The best order of 7 unequal ions in a linear harmonic trap

7 classical particles move on the x axis: 3 of kind A (charge q = 1, trap energy 0.5x²), 3 of kind B (charge q = 3, trap energy 1.5x²) and 1 of kind C (charge q = 4, trap energy 2x²). A pair at distance r adds qq′/r. Find the order in the ground state, and enclose its energy E₀.

Bounds, including the cost of other orders, are rounded outwards (lower ones down, upper ones up), and the closest rival's energy down and its slack up. Percentages come from the printed bounds.

Clusters first. Write each trap energy as kx²/2. The k total 16, so Lagrange's identity bounds the trap energy below by Σ_pairs kk′r²/32, and each pair can be minimized alone.
pair | number | energy | best r | minimum
AA | 3 | (1/32)r² + 1/r | 2.52 | 0.5953
AB | 9 | (3/32)r² + 3/r | 2.52 | 1.7858
AC | 3 | (1/8)r² + 4/r | 2.52 | 2.3811
BB | 3 | (9/32)r² + 9/r | 2.52 | 5.3575
BC | 3 | (3/8)r² + 12/r | 2.52 | 7.1433
So E₀ ≥ 62.50. The sum of a triple's three such pair energies has the minimum (certified as below) AAA 1.992 (×1), ABA 4.467 (×9), ACA 5.676 (×3), ABB 9.672 (×9), ACB 12.125 (×9), BBB 17.932 (×1), BCB 21.744 (×3). Each pair lies in 5 triples, and dividing the total by 5 gives E₀ ≥ 67.71. The 35 clusters of 4, divided by 10, give 72.09. The 21 clusters of 5, divided by 10, give 75.69.

In a fixed order each pair energy is convex in x′ − x, so it lies above its tangent at trial positions, a constant force qq′/r². The particles then decouple. With G the net force on one from the others, minimizing kx²/2 − Gx gives E ≥ E_trial − Σ (kx − G)²/(2k) for that whole order. Take AABCBBA at −3.4, −2.64, −1.66, −0.36, 0.91, 2.14, 3.29. For each later particle, a row gives the distance, the pair energy and the force on that particle.
A₁ | 0.76, 1.3158, 1.731 | 1.74, 1.7241, 0.991 | 3.04, 1.3158, 0.433 | 4.31, 0.6961, 0.161 | 5.54, 0.5415, 0.098 | 6.69, 0.1495, 0.022
A₂ | 0.98, 3.0612, 3.124 | 2.28, 1.7544, 0.769 | 3.55, 0.8451, 0.238 | 4.78, 0.6276, 0.131 | 5.93, 0.1686, 0.028
B₃ | 1.3, 9.2308, 7.101 | 2.57, 3.5019, 1.363 | 3.8, 2.3684, 0.623 | 4.95, 0.6061, 0.122
C₄ | 1.27, 9.4488, 7.44 | 2.5, 4.8, 1.92 | 3.65, 1.0959, 0.3
B₅ | 1.23, 7.3171, 5.949 | 2.38, 1.2605, 0.53
B₆ | 1.15, 2.6087, 2.268
particle | G | kx | slack
A₁ | −3.436 | −3.4 | 0.00065
A₂ | −2.559 | −2.64 | 0.0033
B₃ | −5.094 | −4.98 | 0.0022
C₄ | −1.357 | −1.44 | 0.00086
B₅ | 2.723 | 2.73 | 8.2×10⁻⁶
B₆ | 6.453 | 6.42 | 0.00018
A₇ | 3.27 | 3.29 | 0.00020
The rows' pair energies sum to 5.7428 + 6.4569 + 15.7072 + 15.3447 + 8.5776 + 2.6087, and the trap adds 27.1810. The minimum for AABCBBA is therefore in [81.6115, 81.6189].

trial for AABCBBA | lower | upper | gap/E₀
equal spacing 1.1 from −3.5, matched to the equilibrium | 74.7 | 83.1 | 10%
equilibrium rounded to 0.1 | 81.07 | 81.67 | 0.74%
equilibrium rounded to 0.01 | 81.6115 | 81.6189 | 0.0091%
equilibrium rounded to 0.001 | 81.618308 | 81.618348 | 4.9×10⁻⁵%
Measured from the final upper bound, the cluster bounds leave 23%, 17%, 12% and 7.3%.

The closest rival, AABBCBA, taken at −3.42, −2.65, −1.68, −0.51, 0.76, 2.12, 3.27, has the unbalanced forces 0.039, −0.011, −0.117, 0.163, −0.134, 0.013, 0.017, so it can't go below its energy less its slack, 81.6688 − 0.0100 = 81.6588. Certifying all 70 orders (up to reflection) at their equilibria, in interval arithmetic, took 0.1 s. The table has the lowest 14 and the highest two.
rank | order | spacings | E, at least
1 | AABCBBA | 0.77, 0.97, 1.31, 1.27, 1.23, 1.15 | 81.618343
2 | AABBCBA | 0.76, 0.97, 1.18, 1.26, 1.36, 1.15 | 81.6680
3 | AACBBBA | 0.78, 1.10, 1.28, 1.14, 1.22, 1.14 | 81.796
4 | ABACBBA | 1.14, 0.89, 0.95, 1.26, 1.23, 1.15 | 81.932
5 | AABBBCA | 0.76, 0.97, 1.17, 1.14, 1.32, 1.29 | 81.985
6 | ABABCBA | 1.13, 0.87, 0.84, 1.25, 1.36, 1.15 | 82.024
7 | ABBACBA | 1.14, 1.21, 0.82, 0.92, 1.35, 1.15 | 82.101
8 | AAABCBB | 0.74, 0.64, 0.88, 1.27, 1.29, 1.31 | 82.238
9 | AABCBAB | 0.77, 0.97, 1.30, 1.26, 0.87, 0.94 | 82.245
10 | AABBCAB | 0.76, 0.97, 1.17, 1.26, 0.99, 0.95 | 82.253
11 | AAACBBB | 0.74, 0.65, 1.00, 1.26, 1.16, 1.31 | 82.297
12 | ABABBCA | 1.13, 0.87, 0.83, 1.13, 1.32, 1.29 | 82.348
13 | ABBBACA | 1.14, 1.22, 1.13, 0.83, 0.96, 1.28 | 82.355
14 | AABACBB | 0.76, 0.96, 0.85, 0.93, 1.28, 1.31 | 82.377
69 | BBBAAAC | 1.29, 1.13, 0.77, 0.51, 0.53, 0.96 | 84.46
70 | BBAAABC | 1.27, 0.78, 0.50, 0.50, 0.77, 1.35 | 84.77
The first equilibrium's energy is at most 81.618344. So 81.618343 ≤ E₀ ≤ 81.618344, and the ground state is AABCBBA. Any inequivalent order costs at least 0.049 more, about 0.060% of E₀.